Anticommutation bounds for Ising bonds with mixed axes in a field on a 10-site fragment of the triangular lattice

With Pauli matrices X, Y, Z on 10 sites, H is the sum of
−2XᵢXⱼ on i–j = 1–4, 1–5, 4–5, 6–7, 6–10, 7–10
−2ZᵢZⱼ on i–j = 3–4, 3–7, 3–8, 4–8, 7–8
−YᵢYⱼ on i–j = 1–2, 2–5, 6–9, 9–10
−Zᵢ on every site
Bound its lowest eigenvalue E₀.

Bounds, including those on the stars' eigenvalues, are rounded outwards (lower ones down, upper ones up). Percentages come from the printed bounds.

The 25 terms alone give E₀ ≥ −11×2 − 14×1 = −36. If strings P anticommute in pairs, (Σ cP)² = Σ c². Split H into such groups, and add up their minima:
  −2X₁X₄ − 2Z₄Z₈ ≥ −√8
  −2X₁X₅ − Y₁Y₂ − Z₁ ≥ −√6
  −2X₄X₅ − 2Z₃Z₄ ≥ −√8
  −2X₆X₇ − 2Z₃Z₇ ≥ −√8
  −2X₆X₁₀ − Y₆Y₉ − Z₆ ≥ −√6
  −2X₇X₁₀ − 2Z₇Z₈ ≥ −√8
  −Y₂Y₅ − Z₅ ≥ −√2
  −Y₉Y₁₀ − Z₉ ≥ −√2
  the 7 terms left, one by one, ≥ −8
So E₀ ≥ −4×√8 − 2×√6 − 2 − 2×√2 − 6×1 ≥ −27.042.

Halving some terms between two groups does better:
  −X₁X₄ − 2Z₄Z₈ ≥ −√5
  −X₁X₄ − Z₄ ≥ −√2
  −X₁X₅ − 0.5Y₁Y₂ − Z₁ ≥ −1.5
  −X₁X₅ − Y₂Y₅ − Z₅ ≥ −√3
  −2X₄X₅ − 2Z₃Z₄ ≥ −√8
  −2X₆X₇ − 2Z₃Z₇ ≥ −√8
  −X₆X₁₀ − Y₆Y₉ − Z₆ ≥ −√3
  −X₆X₁₀ − 0.5Y₉Y₁₀ − Z₁₀ ≥ −1.5
  −X₇X₁₀ − 2Z₇Z₈ ≥ −√5
  −X₇X₁₀ − Z₇ ≥ −√2
  −2Z₃Z₈ ≥ −2
  −0.5Y₁Y₂ − Z₂ ≥ −√1.25
  −0.5Y₉Y₁₀ − Z₉ ≥ −√1.25
  −Z₃ ≥ −1
  −Z₈ ≥ −1
So E₀ ≥ −2×√5 − 2×√2 − 2×1.5 − 2×√3 − 2×√8 − 2 − 2×√1.25 − 2×1 ≥ −25.658.

Or split H into stars, each with the field on a site and half of each of its bonds. Their lowest eigenvalues are at least −2.292 for {1,5,6,10}, −1.415 for {2,9}, −4 for {3,8} and −3.606 for {4,7}, so E₀ ≥ −27.21.

From above, take a stabilizer state with Z₂ = Z₃ = Z₄ = Z₇ = Z₈ = Z₉ = X₁X₅ = X₆X₁₀ = +1. Then Z₃Z₄ = Z₃·Z₄ = +1, Z₃Z₇ = Z₃·Z₇ = +1, Z₃Z₈ = Z₃·Z₈ = +1, Z₄Z₈ = Z₄·Z₈ = +1 and Z₇Z₈ = Z₇·Z₈ = +1. The other 12 terms average 0, as each anticommutes with one of these (X₁X₄ with Z₄, X₄X₅ with Z₄, X₆X₇ with Z₇, X₇X₁₀ with Z₇, Y₁Y₂ with Z₂, Y₂Y₅ with Z₂, Y₆Y₉ with Z₉, Y₉Y₁₀ with Z₉, …). So E₀ ≤ −7×2 − 6×1 = −20.

Diagonalization certifies −24.31533 ≤ E₀ ≤ −24.31532. Relative to that upper bound, the groups are 5.5% off, the stars 12% and the stabilizer state 18%. A moment bound minimizes ⟨H⟩ requiring only ⟨O†O⟩ ≥ 0, for O in the span of 1 and:
  the 30 single Paulis (26 moments after symmetry): E₀ ≥ −27.597, 13% off
  the 25 terms, knowing only which anticommute (Lovász): E₀ ≥ −25.445, 4.6% off
  the terms, with their true products (64 moments): E₀ ≥ −24.926, 2.5% off
  + all strings on a site or bond (194 moments, 0.2 s): E₀ ≥ −24.31533, <0.001% off
  + products of touching terms (225 moments, 0.3 s): E₀ ≥ −24.31533, <0.001% off
  + products of any two terms (815 moments, 10 s): E₀ ≥ −24.31533, <0.001% off

Uncertified means of each type of term:
term | Lovász | last relaxation | a ground state
XX | 0.626 | 0.597 | 0.597
ZZ | 0.825 | 0.862 | 0.862
YY | 0.463 | 0.176 | 0.176
Z | 0.784 | 0.784 | 0.784